Three qubits on a triangle with XX coupling, and two modes with anisotropic and quadrature coupling

With Pauli matrices X, Y, Z and untruncated oscillators a and b, in units of a's quantum,
H = 0.25(X₁X₂ + X₁X₃ + X₂X₃) + a†a + b†b + [(0.3(X₁ + X₂ + X₃) + 0.15i(Y₁ + Y₂ + Y₃))a† + h.c.] + [0.3i(Y₁ + Y₂ + Y₃)b† + h.c.].
Bound the ground energy E from below, by sums of squares and by constraints on the ground state's moments.

Bounds are rounded outwards (lower ones down, upper ones up). Gaps and percentages come from the printed numbers, unless stated otherwise.

H is real and commutes with Z₁Z₂Z₃(−1)^(a†a + b†b) and permutations of the qubits. A Ritz state with up to 12 quanta gives E ≤ −1.19321, which is S ≈ 0.943 below the uncoupled level at −0.250. Dropping the squares A†A with A = 0.3(X₁ + X₂ + X₃) + 0.15i(Y₁ + Y₂ + Y₃) + a and A†A with A = 0.3i(Y₁ + Y₂ + Y₃) + b leaves −0.6075 + 0.09(Z₁ + Z₂ + Z₃) + 0.07(X₁X₂ + X₁X₃ + X₂X₃) − 0.225(Y₁Y₂ + Y₁Y₃ + Y₂Y₃), so E ≥ −1.3641, a gap of 0.18 S.

Any other squares A†A may be dropped too, if what remains acts on the qubits alone. Letting A combine a, a†, b, b† and qubit operators of the same symmetry gives −1.2537, closing 65% of that gap. Further terms in A, the best pair first, with the runners-up in brackets:
(Z₁Z₂b + Z₁Z₃b + Z₂Z₃b) and (Z₁Z₂b† + Z₁Z₃b† + Z₂Z₃b†): −1.2336, 76% closed (in their place, the pair with Z₁Z₂Z₃b would reach about −1.2389 and that with (Y₁Y₂b + Y₁Y₃b + Y₂Y₃b) −1.2414).
(Z₁b + Z₂b + Z₃b) and (Z₁b† + Z₂b† + Z₃b†): −1.2042, 94% closed (in their place, the pair with Z₁Z₂Z₃a would reach about −1.2079 and that with Z₁Z₂Z₃b −1.2299).
Z₁Z₂Z₃a and Z₁Z₂Z₃a†: −1.2025, 95% closed (in their place, the pair with Z₁Z₂Z₃b would reach about −1.2033 and that with (Z₁Z₂a + Z₁Z₃a + Z₂Z₃a) −1.2037).
(Z₁a + Z₂a + Z₃a) and (Z₁a† + Z₂a† + Z₃a†): −1.2001, 96% closed (in their place, the pair with (Z₁Z₂a + Z₁Z₃a + Z₂Z₃a) would reach about −1.2005 and that with (Y₁Y₂b + Y₁Y₃b + Y₂Y₃b) −1.2023).
(Y₁Y₂b + Y₁Y₃b + Y₂Y₃b) and (Y₁Y₂b† + Y₁Y₃b† + Y₂Y₃b†): −1.1995, 96% closed (in their place, the pair with (X₁X₂b + X₁X₃b + X₂X₃b) would reach about −1.1995 and that with (Z₁Z₂a + Z₁Z₃a + Z₂Z₃a) −1.2001).

Allowing every A that is linear in the oscillators is the same as minimizing ⟨H⟩ over moments of degree 2 with all ⟨A†A⟩ ≥ 0, and gives −1.1973. An eigenstate also has ⟨[H, O]⟩ = 0, which that optimum violates. Of the most violated cases, these four gain most, with shares from unrounded bounds:
[H, iY₁Z₂b] = 0.3Z₂ − 0.3iY₁X₂ + 0.3Y₁Z₂Y₃ − iY₁Z₂b + 0.5(Y₁Y₂X₃b − Z₁Z₂X₃b) + 0.3i(Y₁X₂ab − Y₁X₂a†b) + 0.6(Y₁Y₂ab + Y₁Y₂a†b − Z₁Z₂ab − Z₁Z₂a†b) + 0.6i(Y₁X₂b² − Y₁X₂b†b) has the mean 0.014. Imposed alone, it closes 4.1% of what is left.
[H, iY₁Z₂Z₃b] = 0.3Z₂Z₃ − 0.3i(Y₁X₂Z₃ + Y₁Z₂X₃) − iY₁Z₂Z₃b + 0.3i(Y₁X₂Z₃ab − Y₁X₂Z₃a†b + Y₁Z₂X₃ab − Y₁Z₂X₃a†b) + 0.6(Y₁Y₂Z₃ab + Y₁Y₂Z₃a†b + Y₁Z₂Y₃ab + Y₁Z₂Y₃a†b − Z₁Z₂Z₃ab − Z₁Z₂Z₃a†b) + 0.6i(Y₁X₂Z₃b² − Y₁X₂Z₃b†b + Y₁Z₂X₃b² − Y₁Z₂X₃b†b) has the mean −0.016. Imposed alone, it closes 3.4% of what is left.
[H, X₁b] = 0.3Z₁ − 0.3i(X₁Y₂ + X₁Y₃) − X₁b − 0.3(Z₁ab − Z₁a†b) − 0.6(Z₁b² − Z₁b†b) has the mean −0.019. Imposed alone, it closes 3.3% of what is left.
[H, iX₁X₂Y₃b] = 0.3X₁X₂ + 0.3i(X₁Z₂Y₃ + Z₁X₂Y₃) − 0.5(X₁Z₃b + X₂Z₃b) − iX₁X₂Y₃b − 0.6(X₁X₂Z₃ab + X₁X₂Z₃a†b) − 0.3i(X₁Z₂Y₃ab − X₁Z₂Y₃a†b + Z₁X₂Y₃ab − Z₁X₂Y₃a†b) − 0.6i(X₁Z₂Y₃b² − X₁Z₂Y₃b†b + Z₁X₂Y₃b² − Z₁X₂Y₃b†b) has the mean 0.015. Imposed alone, it closes 3.3% of what is left.
A ground state has ⟨O†[H, O]⟩ ≥ 0 as well, since O cannot lower its energy. The cases that limit the fourth moments are
O = a²: ⟨0.6(X₁a†²a + X₂a†²a + X₃a†²a) + 0.3i(Y₁a†²a + Y₂a†²a + Y₃a†²a) + 2a†²a²⟩ ≤ 0.
O = ab: ⟨0.3i(Y₁a†b†a + Y₂a†b†a + Y₃a†b†a) + 0.3(X₁a†b†b + X₂a†b†b + X₃a†b†b) + 0.15i(Y₁a†b†b + Y₂a†b†b + Y₃a†b†b) + 2a†b†ab⟩ ≤ 0.
O = b²: ⟨0.6i(Y₁b†²b + Y₂b†²b + Y₃b†²b) + 2b†²b²⟩ ≤ 0.

In the table O runs over the products whose commutator fits the degree, and ⟨Oᵢ†[H, Oⱼ]⟩ is a positive matrix. A row keeps the bound from a subset of its constraints if that came out higher.
constraints | moments | lower bound | gap/S | time
degree 2: squares | 83 | −1.1973 | 0.0043 | 30 ms
and [H, O] | 83 | −1.1963 | 0.0033 | 40 ms
and O†[H, O] | 83 | −1.1963 | 0.0033 | 0.2 s
degree 4: squares alone | 367 | −1.1973 | 0.0043 | 1 s
and O†[H, O] for O = a², ab, b² | 367 | −1.19352 | 3.3e-4 | 0.9 s
and [H, O] | 367 | −1.19337 | 1.7e-4 | 1 s
and O†[H, O] | 367 | −1.19337* | 1.7e-4 | 10 s
*Proved, but the solver was too inaccurate to tell whether these constraints give more.
Squares of degree 4 alone gain nothing, as their quartic terms cannot cancel. The solver's residuals are bounded with the ground state's ‖aᵏψ‖ ≤ 1.35ᵏ and ‖bᵏψ‖ ≤ 0.9ᵏ, which follow from taking those powers for O.

With ⟨H⟩ held below the Ritz bound, the sixth row encloses these moments of the equal mixture of ground states:
moment | first row's optimum (uncertified) | proved
⟨X₁X₂⟩ | −0.140 | [−0.1390, −0.1383]
⟨X₁a⟩ | −0.119 | [−0.1169, −0.1165]
⟨iY₁a⟩ | 0.431 | [0.4320, 0.4324]
⟨iY₁b⟩ | 0.778 | [0.7701, 0.7710]
⟨a²⟩ | −0.087 | [−0.0897, −0.0893]
⟨a†a⟩ | 0.247 | [0.2458, 0.2464]
⟨b†b⟩ | 0.664 | [0.650, 0.652]